Casimir bounds for a Heisenberg magnet in a field on a graph of five sites and six bonds

Site i has spin sᵢ and spin vector Sᵢ (ħ = 1). Enclose the lowest eigenvalue E₀ of
  H = 4S₁·S₂ + 4S₁·S₃ + 4S₂·S₃ + 5S₂·S₄ + 5S₃·S₄ + 5S₄·S₅ − 6Σᵢ Sᵢᶻ, with all spins 1/2

Bounds are rounded outwards (lower ones down, upper ones up). Percentages come from the rounded numbers as printed.

Giving each term its own lowest eigenvalue, E₀ ≥ −141/4. Larger blocks can do better, and the addition of angular momenta solves some of them.

If the spins of two groups of sites add up to p ≥ q, the scalar product of their spin vectors is at least −q(p + 1). Two groups of sites whose spins add up to p and q have, at total spin S, a scalar product of at least [S(S+1) − p(p+1) − q(q+1)]/2. When a block's field μ equals one of its allowed values of S, S(S+1)/2 − μS is least there. Allowing single bonds to take shares of the field, write H as the sum of the left sides in
  −S₅ᶻ ≥ −1/2
  (1/2)S₁·S₂ ≥ −(1/2)·(1/2)·(3/2) = −3/8
  (7/2)[S₁·S₂ − (S₁ + S₂)ᶻ] ≥ (7/2)[(2 − 2·(3/4))/2 − 1] = −21/8
  (3/2)S₁·S₃ ≥ −(3/2)·(1/2)·(3/2) = −9/8
  (5/2)[S₁·S₃ − (S₁ + S₃)ᶻ] ≥ (5/2)[(2 − 2·(3/4))/2 − 1] = −15/8
  (3/2)S₂·S₃ ≥ −9/8
  (5/2)[S₂·S₃ − (S₂ + S₃)ᶻ] ≥ −15/8
  5S₂·S₄ ≥ −5·(1/2)·(3/2) = −15/4
  4S₃·S₄ ≥ −4·(1/2)·(3/2) = −3
  S₃·S₄ − (S₃ + S₄)ᶻ ≥ (2 − 2·(3/4))/2 − 1 = −3/4
  5[S₄·S₅ − (S₄ + S₅)ᶻ] ≥ 5[(2 − 2·(3/4))/2 − 1] = −15/4
The shared terms add up: −1 − 5 = −6 for S₅ᶻ, S₄ᶻ; 1/2 + 7/2 = 4 for S₁·S₂; −7/2 − 5/2 = −6 for S₁ᶻ, S₂ᶻ; 3/2 + 5/2 = 4 for S₁·S₃, S₂·S₃; −5/2 − 5/2 − 1 = −6 for S₃ᶻ; 4 + 1 = 5 for S₃·S₄. So E₀ ≥ −83/4 = −20.75.

Allowing stars (a site with some of its neighbours), write H as the sum of the left sides in
  (57/20)[S₁·S₂ − (S₁ + S₂)ᶻ] ≥ (57/20)[(2 − 2·(3/4))/2 − 1] = −171/80
  (63/20)[S₁·S₃ − (S₁ + S₃)ᶻ] ≥ (63/20)[(2 − 2·(3/4))/2 − 1] = −189/80
  (3/2)[S₂·S₃ − (S₂ + S₃)ᶻ] ≥ (3/2)[(2 − 2·(3/4))/2 − 1] = −9/8
  3[S₄·S₅ − (S₄ + S₅)ᶻ] ≥ 3[(2 − 2·(3/4))/2 − 1] = −9/4
  (23/20)S₂·(S₁ + S₃ + S₄) ≥ −(23/20)·(1/2)·(5/2) = −23/16
  (1/2)S₃·(S₂ + S₄) ≥ −(1/2)·(1/2)·2 = −1/2
  (17/20)S₃·(S₁ + S₂ + S₄) ≥ −(17/20)·(1/2)·(5/2) = −17/16
  (11/4)S₄·(S₂ + S₃) ≥ −(11/4)·(1/2)·2 = −11/4
  (11/10)[S₄·(S₂ + S₅) − (3/2)(S₂ + S₄ + S₅)ᶻ] ≥ (11/10)[(15/4 − 3/4 − 2)/2 − 9/4] = −77/40
  (9/10)[S₄·(S₃ + S₅) − (3/2)(S₃ + S₄ + S₅)ᶻ] ≥ (9/10)[(15/4 − 3/4 − 2)/2 − 9/4] = −63/40
Here 57/20 + 23/20 = 4 for S₁·S₂; −57/20 − 63/20 = −6 for S₁ᶻ; −57/20 − 3/2 − (11/10)·(3/2) = −6 for S₂ᶻ; 63/20 + 17/20 = 4 for S₁·S₃; −63/20 − 3/2 − (9/10)·(3/2) = −6 for S₃ᶻ; 3/2 + 23/20 + 1/2 + 17/20 = 4 for S₂·S₃; 3 + 11/10 + 9/10 = 5 for S₄·S₅; −3 − (11/10)·(3/2) − (9/10)·(3/2) = −6 for S₄ᶻ, S₅ᶻ; 23/20 + 11/4 + 11/10 = 5 for S₂·S₄; 1/2 + 17/20 + 11/4 + 9/10 = 5 for S₃·S₄. So E₀ ≥ −137/8 = −17.125.

Over all pairs of a group with total spin S, Σ Sᵢ·Sⱼ = [S(S+1) − Σ sᵢ(sᵢ+1)]/2. Allowing fully connected groups, write H as the sum of the left sides in
  (18/7)[S₁·S₂ − (S₁ + S₂)ᶻ] ≥ (18/7)[(2 − 2·(3/4))/2 − 1] = −27/14
  (18/7)[S₁·S₃ − (S₁ + S₃)ᶻ] ≥ −27/14
  (6/7)[S₄·S₅ − (S₄ + S₅)ᶻ] ≥ (6/7)[(2 − 2·(3/4))/2 − 1] = −9/14
  (12/7)[S₄·(S₂ + S₅) − (3/2)(S₂ + S₄ + S₅)ᶻ] ≥ (12/7)[(15/4 − 3/4 − 2)/2 − 9/4] = −3
  (12/7)[S₄·(S₃ + S₅) − (3/2)(S₃ + S₄ + S₅)ᶻ] ≥ −3
  (5/7)S₄·(S₂ + S₃ + S₅) ≥ −(5/7)·(1/2)·(5/2) = −25/28
  (6/7)[S₁·S₂ + S₁·S₃ + S₂·S₃] ≥ (6/7)(3/4 − 3·(3/4))/2 = −9/14
  (4/7)[S₁·S₂ + S₁·S₃ + S₂·S₃ − (3/2)(S₁ + S₂ + S₃)ᶻ] ≥ (4/7)[(15/4 − 3·(3/4))/2 − 9/4] = −6/7
  (18/7)[S₂·S₃ + S₂·S₄ + S₃·S₄] ≥ (18/7)(3/4 − 3·(3/4))/2 = −27/14
Here 18/7 + 6/7 + 4/7 = 4 for S₁·S₂, S₁·S₃; −18/7 − 18/7 − (4/7)·(3/2) = −6 for S₁ᶻ; −18/7 − (12/7)·(3/2) − (4/7)·(3/2) = −6 for S₂ᶻ, S₃ᶻ; 6/7 + 12/7 + 12/7 + 5/7 = 5 for S₄·S₅; −6/7 − (12/7)·(3/2) − (12/7)·(3/2) = −6 for S₄ᶻ, S₅ᶻ; 12/7 + 5/7 + 18/7 = 5 for S₂·S₄, S₃·S₄; 6/7 + 4/7 + 18/7 = 4 for S₂·S₃. So E₀ ≥ −415/28 ≥ −14.8215.

Allowing bipartite blocks (two groups with every bond between them), write H as the sum of the left sides in
  (9/8)(−S₅ᶻ) ≥ −9/16
  (9/8)[S₁·S₂ − (S₁ + S₂)ᶻ] ≥ (9/8)[(2 − 2·(3/4))/2 − 1] = −27/32
  (9/8)[S₁·S₃ − (S₁ + S₃)ᶻ] ≥ −27/32
  (21/8)[S₄·S₅ − (S₄ + S₅)ᶻ] ≥ (21/8)[(2 − 2·(3/4))/2 − 1] = −63/32
  (3/4)[S₄·(S₂ + S₅) − (3/2)(S₂ + S₄ + S₅)ᶻ] ≥ (3/4)[(15/4 − 3/4 − 2)/2 − 9/4] = −21/16
  (3/4)[S₄·(S₃ + S₅) − (3/2)(S₃ + S₄ + S₅)ᶻ] ≥ −21/16
  (7/8)S₄·(S₂ + S₃ + S₅) ≥ −(7/8)·(1/2)·(5/2) = −35/32
  (7/4)[S₁·S₂ + S₁·S₃ + S₂·S₃ − (3/2)(S₁ + S₂ + S₃)ᶻ] ≥ (7/4)[(15/4 − 3·(3/4))/2 − 9/4] = −21/8
  (9/4)[S₂·S₃ + S₂·S₄ + S₃·S₄] ≥ (9/4)(3/4 − 3·(3/4))/2 = −27/16
  (9/8)[(S₁ + S₄)·(S₂ + S₃) − (S₁ + S₂ + S₃ + S₄)ᶻ] ≥ (9/8)[(2 − 2·2)/2 − 1] = −9/4
Here −9/8 − 21/8 − (3/4)·(3/2) − (3/4)·(3/2) = −6 for S₅ᶻ; 9/8 + 7/4 + 9/8 = 4 for S₁·S₂, S₁·S₃; −9/8 − 9/8 − (7/4)·(3/2) − 9/8 = −6 for S₁ᶻ; −9/8 − (3/4)·(3/2) − (7/4)·(3/2) − 9/8 = −6 for S₂ᶻ, S₃ᶻ; 21/8 + 3/4 + 3/4 + 7/8 = 5 for S₄·S₅; −21/8 − (3/4)·(3/2) − (3/4)·(3/2) − 9/8 = −6 for S₄ᶻ; 3/4 + 7/8 + 9/4 + 9/8 = 5 for S₂·S₄, S₃·S₄; 7/4 + 9/4 = 4 for S₂·S₃. So E₀ ≥ −29/2 = −14.5.

For an upper bound, take the state with
  S₄ and S₂ + S₃ + S₅ (spin 3/2) coupled to spin 1 up, with scalar product −5/4 and ⟨S₂ᶻ⟩ = ⟨S₃ᶻ⟩ = ⟨S₅ᶻ⟩ = 5/12, ⟨S₄ᶻ⟩ = −1/4
  S₁ᶻ = 1/2
In a group of sites at its largest spin p, Sᵢ acts as sᵢ/p times the group's spin, and an inner bond gives sᵢsⱼ. The moments follow from a rule: if spins p and q are coupled to total spin S with Sᶻ = S, the first has the mean z component [S(S+1) + p(p+1) − q(q+1)]/(2S + 2). A bond between separate factors of the state gives ⟨Sᵢᶻ⟩⟨Sⱼᶻ⟩. This gives ⟨H⟩ = 4·(1/2)·(5/12) + 4·(1/2)·(5/12) + 4·(1/4) + 5·(−5/12) + 5·(−5/12) + 5·(−5/12) − 6·(3/2) = −151/12 ≤ −12.5833.

Hence −14.5 ≤ E₀ ≤ −12.5833, a gap of 15% of the trial energy's depth below the spectrum's mean (at 0). Numerically (uncertified) E₀ ≈ −12.9854, so the lower bound has 79% of the slack.